Free energy of a sixteen-vertex model on the square lattice

Each edge of the infinite square lattice is empty (0) or carries a bond (1). A vertex has Boltzmann weight 1 with one bond or two bonds at a right angle; 2 with two bonds in line; 3 with three bonds; and is otherwise forbidden. Bound κ = lim Z^(1/N), where Z sums these weights on a rectangle of N vertices, with the outgoing edges free. The free energy per vertex is −kT ln κ.

Bounds are rounded outwards (lower ones down, upper ones up). Gaps and percentages come from the printed numbers.

Let λₙ and μₙ be the growth factors of Z per row on an open strip and on a cylinder, with rows of n vertices. Building Z column by column instead uses a matrix S that is symmetric, because the weights are mirror symmetric. Rayleigh's principle for S, with half of a strip as trial vector, gives κ^(n−m) ≥ λₙ/λₘ for even m < n, and tr Sⁿ gives κⁿ ≤ μₙ for even n (Calkin–Wilf).

Each growth factor is the top eigenvalue of a transfer matrix T, in which a row stands for the n edges that lead to the next. Rows equivalent under spatial symmetry form one class. Entry (i, j) sums the weights of all rows of class j that can follow one of class i. Rows that are forbidden, or that nothing can follow, are left out.

With no vertices a row is one free edge, so λ₀ = 2.
Strip of 1, on 0, 1: T = [4 6; 6 8], so λ₁ = 6 + 2√10 ≈ 12.325.
Strip of 2, on 00, 01, 11: T = [10 28 20; 14 34 22; 20 44 34] has the characteristic factor x³ − 78x² + 76x + 408, so λ₂ ≈ 76.943.
Cylinder of 2, joined both ways round, on 00, 01, 11: T = [6 16 12; 8 18 8; 12 16 22] has the characteristic factor x³ − 46x² + 236x + 728, so μ₂ ≈ 39.571.
Strip of 3, on 000, 001, 010, 011, 101, 111: T = [24 68 34 96 48 68; 34 84 48 118 50 72; 34 96 20 68 68 56; 48 118 34 120 72 98; 48 100 68 144 48 82; 68 144 56 196 82 140] maps (5, 6, 5, 7, 7, 10) to (2386, 2810, 2358, 3442, 3344, 4830), so 2810/6 ≤ λ₃ ≤ 3442/7. Numerically, λ₃ ≈ 480.73.
Cylinder of 3, on 000, 001, 011, 111: T = [14 60 84 40; 20 70 80 28; 28 80 86 52; 40 84 156 62] maps (26, 25, 32, 45) to (6352, 6090, 7820, 10922), so 10922/45 ≤ μ₃ ≤ 7820/32. Numerically, μ₃ ≈ 243.74.
Strip of 4, on 0000, 0001, 0010, 0011, 0101, 0110, 0111, 1001, 1011, 1111: T = [58 164 164 232 232 116 328 116 328 232; 82 202 232 286 286 164 404 122 344 244; 82 232 170 254 238 74 232 164 356 180; 116 286 254 394 296 124 406 172 470 324; 116 286 238 296 298 108 310 172 358 212; 116 328 148 248 216 130 388 232 360 292; 164 404 232 406 310 194 546 244 536 394; 116 244 328 344 344 232 488 130 356 260; 164 344 356 470 358 180 536 178 482 362; 232 488 360 648 424 292 788 260 724 586] maps (4, 5, 4, 6, 5, 5, 7, 6, 7, 10) to (12448, 14640, 12152, 17778, 14480, 15462, 21538, 17228, 21124, 30280), so 17228/6 ≤ λ₄ ≤ 12448/4. Numerically, λ₄ ≈ 3003.8.
Cylinder of 4, on 0000, 0001, 0011, 0101, 0111, 1111: T = [34 192 272 136 384 136; 48 238 288 144 340 96; 68 288 354 136 416 164; 68 288 272 154 288 100; 96 340 416 144 542 176; 136 384 656 200 704 322] maps (26, 25, 32, 25, 38, 55) to (39860, 38214, 48524, 37966, 58184, 83590), so 48524/32 ≤ μ₄ ≤ 39860/26. Numerically, μ₄ ≈ 1524.5.

Each eigenvalue lies between a Rayleigh quotient and the largest ratio (Tv)ᵢ/vᵢ of a positive vector (Collatz–Wielandt), and what follows uses those enclosures unrounded, or the exact values. The table takes the best m, and gives the least gap so far in ln κ over the estimated entropy, Δ ≈ 1.09 per vertex.
n | m | κ ≥ | κ ≤ | gap/Δ | time
1 | 0 | 6.1622 | – | – | <0.01 s
2 | 0 | 6.2025 | 6.2906 | 1.3% | <0.01 s
3 | 2 | 6.2478 | – | 0.63% | <0.01 s
4 | 2 | 6.24809 | 6.24860 | 0.0075% | <0.01 s
5 | 4 | 6.24834 | – | 0.0038% | <0.01 s
6 | 4 | 6.2483464 | 6.2483508 | 6.5×10⁻⁵% | <0.01 s
7 | 6 | 6.2483479 | – | 4.3×10⁻⁵% | <0.01 s
8 | 6 | 6.248347973 | 6.248348023 | 7.3×10⁻⁷% | <0.01 s

Parity matters here: μ₃^(1/3) = 6.2466 is below κ. In ln κ, the row n = 4 lies 0.0038% of Δ below the best lower bound and 0.0037% above the best upper one, whereas the naive λ₄^(1/4) = 7.403 lies 16% above the upper.

Altogether 1.8323171044 ≤ ln κ ≤ 1.8323171125. Averaging each vertex weight independently, like Pauling, gives κ ≈ 4 × 24/16 = 6.0000, whose logarithm lies 3.7% of Δ below the lower bound.